Gap of a valence-bond solid of spins 3/2 and 1

An infinite chain repeats the sites A, B, C, of spins 3/2, 1, 3/2. H = Σhᵢ has P(5/2) on AB, 3P(5/2) on BC and 2P(2) + 3P(3) on CA, where P(J) projects two neighbours on total spin J. Bound the bulk gap Δ.

All bounds are rounded outwards (lower ones down, upper ones up). The percentage width comes from the printed bounds, as does the percentage after “at least”, which is rounded down.

The ground state Ω has n = 1, 1, 2 spin-½ singlets on AB, BC, CA, which caps J at 3/2, 3/2, 1, and is unique by the AKLT argument. With x = Sᵢ·Sᵢ₊₁:
AB: J = 1/2, 3/2, 5/2 has x = −5/2, −1, 3/2, so h = (2x + 5)(x + 1)/20
BC: J = 1/2, 3/2, 5/2 has x = −5/2, −1, 3/2, so h = 3(2x + 5)(x + 1)/20
CA: J = 0, 1, 2, 3 has x = −15/4, −11/4, −3/4, 9/4, so h = −(4x + 15)(4x + 11)(28x − 99)/5760

Upper bounds. The single mode ΣuᵢSᵢᶻΩ is orthogonal to Ω. Sᵢᶻ raises a bond's total spin J by at most 1, so the bond costs K|uᵢ − uᵢ₊₁|², with K the product of the top J's probability, the mean squared matrix element and the first penalty. Correlations are ⟨SᵢᶻSⱼᶻ⟩ = (Sᵢ+1)(Sⱼ+1)/3 times −n/(n+2) for each bond between.
bond | J: probability | squared element | K | −n/(n+2)
AB | 1/2: 4/9, 3/2: 5/9 | 3/2 → 5/2: 3/10 | 1/6 | −1/3
BC | 1/2: 4/9, 3/2: 5/9 | 3/2 → 5/2: 3/10 | 1/2 | −1/3
CA | 0: 3/8, 1: 5/8 | 1 → 2: 2/3 | 5/6 | −1/2
For uᵢ = (−1)ⁱ a cell has energy 6 and squared norm 512/51, so Δ ≤ 153/256. Multiplying uᵢ by 2, 2, −1 on A, B, C changes these to 4 and 1817/204, so Δ ≤ 0.450. Optimizing a plane wave that alters Ω's matrix-product tensors on 1, 2, 3, 4 sites (9, 30, 108, 336 parameters, 0.5 s) gives Δ ≤ 0.449, 0.4219, 0.4201, 0.4199 at a phase per cell of π. On 3 sites, waves with Sᶻ = 0, 1, 2 give 0.4201, 0.4201, 1.05.

On three sites the penalized spins of the two bonds overlap by 6j symbols. The lowest sectors of h₁ + h₂ with several states in which both bonds can be penalized:
sites | total spin | bond spins | overlaps | least nonzero level
ABC | 1 | 5/2 × 5/2 | [[1/10]] | 100E² − 400E + 297 = 0, E = (20 − √103)/10
ABC | 2 | 5/2 × 5/2 | [[3/10]] | 100E² − 400E + 273 = 0, E = (20 − √127)/10
ABC | 3 | 5/2 × 5/2 | [[3/5]] | 25E² − 100E + 48 = 0, E = (10 − 2√13)/5
BCA | 1 | 5/2 × 2 | [[√5/10]] | 10E² − 50E + 57 = 0, E = (25 − √55)/10
BCA | 2 | 5/2 × 2,3 | [[√35/10,√2/10]] | 50E³ − 400E² + 936E − 567 = 0, E = 0.9371
BCA | 3 | 5/2 × 2,3 | [[2√5/5,√5/5]] | 5E² − 40E + 72 = 0, E = (20 − 2√10)/5
CAB | 1 | 2 × 5/2 | [[√5/10]] | 10E² − 30E + 19 = 0, E = (15 − √35)/10
CAB | 2 | 2,3 × 5/2 | [[√35/10], [√2/10]] | 50E³ − 300E² + 512E − 189 = 0, E = 0.5071
CAB | 3 | 2,3 × 5/2 | [[2√5/5], [√5/5]] | 5E² − 30E + 44 = 0, E = (15 − √5)/5
Over all sectors, listed or not, the nonzero levels are at least 0.5577 on ABC; 0.937 on BCA; 0.507 on CAB. As H² ≥ Σ(hᵢ + hᵢ₊₁)² − Σhᵢ², and h² is at most its largest weight times h, H² ≥ γH holds with γ, set by CA, equal to 0.937 + 0.507 − 3, which is not positive.

Lower bounds. Let εₘ be the least nonzero level of m consecutive terms with open ends. Terms more than 1 apart commute, so their products are ≥ 0, and ‖h‖ ≤ 3. Squaring the block and adding its translates, as Knabe did, then gives Δ ≥ (mεₘ − 3)/(m − 1), which no length below makes positive. Gosset and Mozgunov's weights j(m + 1 − j) on the terms give (28/27)(ε₆ − 9/28) at m = 6. More flexibly, a semidefinite program makes Σᵢⱼhᵢhⱼ/(m − |i − j|) − γΣhᵢ/m + Y⊗1 − 1⊗Y ≥ 0 on the block, where Y acts on the excited states of m − 1 terms, within each total spin. Over all translates Y cancels and only distant products are missing, so H² ≥ γH and Δ ≥ γ.
m | largest matrix | εₘ ≥ | its total spin and sites | Gosset–Mozgunov | unknowns in Y | γ | seconds
2 | 3 | 0.5070 | 2, CAB | none | 4 | fails (≈ −0.36) | 0.04
3 | 9 | 0.4764 | 3/2, CABC | none | 36 | 0.304 | 0.1
4 | 30 | 0.4821 | 5/2, BCABC | none | 336 | 0.408 | 0.3
5 | 81 | 0.4592 | 2, CABCAB | 0.0335 | 3247 | 0.4183 | 9
6 | 276 | 0.4463 | 5/2, CABCABC | 0.129 | – | not run | 0.5

What mattered at m = 4. Each version of that inequality is limited by a worst block state (uncertified), whose products at distance 0, 1, … add up to about the best γ, in units of its energy. With Y = 0 it has 9, 27, 56, 8% of its energy on successive terms, whereas Y forces equal shares, on average over where the block starts.
version | % of its energy in the leading parts of h | products by distance | γ
Y = 0 | AB(5/2): 56, CA(2): 27, BC(5/2): 17, the rest: <1 | 1.609, −1.542, 0.124, 0.001 | 0.191
no products beyond distance 1 | AB(5/2): 50, CA(2): 28, BC(5/2): 21, CA(3): 1 | 1.711, −1.548 | 0.163
full | AB(5/2): 63, CA(2): 24, BC(5/2): 13, the rest: <1 | 1.509, −1.203, 0.100, 0.003 | 0.408

So 0.4183 ≤ Δ ≤ 0.4199, a width of 0.38% of the upper bound. The bound from the best explicit u above is too high by at least 7.1%.